One biased qubit and two modes with anisotropic coupling

With Pauli matrices X, Y, Z and untruncated oscillators a and b, in units of a's quantum,
H = 0.5X + Z + a†a + 2b†b + [(X − 0.5iY)a† + h.c.] + [(0.5X + 0.25iY)b† + h.c.].
Bound the ground energy E from below, by sums of squares and by constraints on the ground state's moments.

Bounds are rounded outwards (lower ones down, upper ones up). Gaps and percentages come from the printed numbers, unless stated otherwise.

H is real. A Ritz state with up to 12 quanta gives E ≤ −1.83709743, which is S ≈ 0.719 below the uncoupled level at −1.118. Dropping the squares A†A with A = X − 0.5iY + a and 2A†A with A = 0.25X + 0.125iY + b leaves −1.40625 + 0.5X + 0.125Z, so E ≥ −1.9217, a gap of 0.12 S.

Any other squares A†A may be dropped too, if what remains acts on the qubit alone. Letting A combine a, a†, b, b† and qubit operators of the same symmetry gives −1.8712, closing 60% of that gap. Further terms in A, the best pair first, with the runners-up in brackets:
Za and Za†: −1.8427, 93% closed (in their place, the pair with Zb would reach about −1.8428 and that with iYa −1.8436).
iYa and iYa†: −1.8396, 97% closed (in their place, the pair with iYb would reach about −1.8414 and that with Xb −1.8415).
Xa and Xa†: −1.8389, 98% closed (in their place, the pair with Xb would reach about −1.8390 and that with iYb −1.8391).
Zb and Zb†: −1.8383, 99% closed (in their place, the pair with Xb would reach about −1.8385 and that with iYb −1.8389).
Xb and Xb†: −1.83771, 99% closed (in their place, the pair with iYb would reach about −1.83771).

Pruned and rounded, such a certificate is H = R + Σ Qᵢⱼvᵢ†vⱼ, with Q positive semidefinite and given by its lower triangle:
v = (X, iY, Z, a, a†, b, b†, iYa, Za, Za†),
Q = [0.316; −0.499, 1.277; −0.084, 0.25, 0.232; 0.013, −0.032, −0.028, 0.005; −0.013, 0.032, 0.028, −0.003, 0.004; 0.442, 0.107, 0.033, 0.004, −0.004, 1.983; 0.058, −0.143, −0.033, 0.004, −0.004, 0, 0.017; 0, 0, 0, 0, 0, 0, 0, 0.001; −0.416, 0.984, −0.008, −0.001, 0.001, 0.001, −0.105, 0, 0.983; 0.02, 0.016, 0.008, −0.001, 0.001, 0.105, −0.001, 0, 0.003, 0.007].
Expanding reproduces H's terms with oscillators, for example:
Xa: 0.013 − 0.013 + 0.984 + 0.016 = 1
iYa: 0.416 + 0.02 + 0.032 + 0.032 = 0.5
Xb: 0.442 + 0.058 = 0.5
iYb: −0.107 − 0.143 = −0.25
a†a: 0.005 + 0.004 + 0.001 + 0.983 + 0.007 = 1
b†b: 1.983 + 0.017 = 2
a: −0.008 + 0.008 = 0
Za: −0.028 + 0.028 = 0
Zb: 0.033 − 0.033 = 0
a²: −0.003 + 0.003 = 0
What remains is R = −1.853, so E ≥ −1.853. This short version closes 81% of the first gap.

Allowing every A that is linear in the oscillators is the same as minimizing ⟨H⟩ over moments of degree 2 with all ⟨A†A⟩ ≥ 0, and gives −1.83771. An eigenstate also has ⟨[H, O]⟩ = 0, which that optimum violates. Of the most violated cases, these four gain most, with shares from unrounded bounds:
[H, Za] = 0.5X − iY − iYa − Za − Xa² + Xa†a − 2i(Ya² + Ya†a) + 0.5(Xab − Xb†a) − i(Yab + Yb†a) has the mean −0.014. Imposed alone, it closes 3.6% of what is left.
[H, Xa] = −1 − 0.5Z − Xa + 2iYa + Za² − Za†a − 0.5(Zab − Zb†a) has the mean 0.0069. Imposed alone, it closes 2.9% of what is left.
[H, iYb] = 0.25 − 0.5Z + 2Xb − 2iYb − Zb − 2(Zab + Za†b) − Zb² − Zb†b has the mean −0.0082. Imposed alone, it closes 1.1% of what is left.
[H, Zb] = −0.25X − 0.5iY − iYb − 2Zb − Xab + Xa†b − 2i(Yab + Ya†b) + 0.5(Xb² − Xb†b) − i(Yb² + Yb†b) has the mean −0.0070. Imposed alone, it closes 1.1% of what is left.
A ground state has ⟨O†[H, O]⟩ ≥ 0 as well, since O cannot lower its energy. The cases that limit the fourth moments are
O = a²: ⟨2Xa†²a − iYa†²a + 2a†²a²⟩ ≤ 0.
O = ab: ⟨0.5Xa†b†a + 0.25iYa†b†a + Xa†b†b − 0.5iYa†b†b + 3a†b†ab⟩ ≤ 0.
O = b²: ⟨Xb†²b + 0.5iYb†²b + 4b†²b²⟩ ≤ 0.

In the table O runs over the products whose commutator fits the degree, and ⟨Oᵢ†[H, Oⱼ]⟩ is a positive matrix.
constraints | moments | lower bound | gap/S | time
degree 2: squares | 32 | −1.83771 | 8.5e-4 | 10 ms
and [H, O] | 32 | −1.83755 | 6.3e-4 | 20 ms
and O†[H, O] | 32 | −1.83755 | 6.3e-4 | 20 ms
degree 4: squares alone | 145 | −1.83770 | 8.4e-4 | 80 ms
and O†[H, O] for O = a², ab, b² | 145 | −1.837149 | 7.2e-5 | 60 ms
and [H, O] | 145 | −1.837113 | 2.2e-5 | 80 ms
and O†[H, O] | 145 | −1.83709745 | 2.8e-8 | 0.1 s
Squares of degree 4 alone gain nothing beyond numerical accuracy, as their quartic terms cannot cancel. The solver's residuals are bounded with the ground state's ‖aᵏψ‖ ≤ 1.5ᵏ and ‖bᵏψ‖ ≤ 0.375ᵏ, which follow from taking those powers for O. Maximizing ⟨H⟩ under the last row's constraints gives E ≤ −1.8370963 with no trial state.

With ⟨H⟩ held below the Ritz bound, the sixth row encloses these moments of the equal mixture of ground states:
moment | first row's optimum (uncertified) | proved
⟨X⟩ | −0.919 | [−0.9206, −0.9204]
⟨Z⟩ | −0.362 | [−0.3622, −0.3618]
⟨Xa⟩ | −0.841 | [−0.8416, −0.8414]
⟨iYa⟩ | −0.030 | [−0.0292, −0.0288]
⟨Xb⟩ | −0.237 | [−0.2364, −0.2363]
⟨iYb⟩ | 0.066 | [0.0648, 0.0650]
⟨a²⟩ | 0.826 | [0.8269, 0.8271]
⟨a†a⟩ | 0.850 | [0.8498, 0.8502]
⟨b†b⟩ | 0.058 | [0.0579, 0.0580]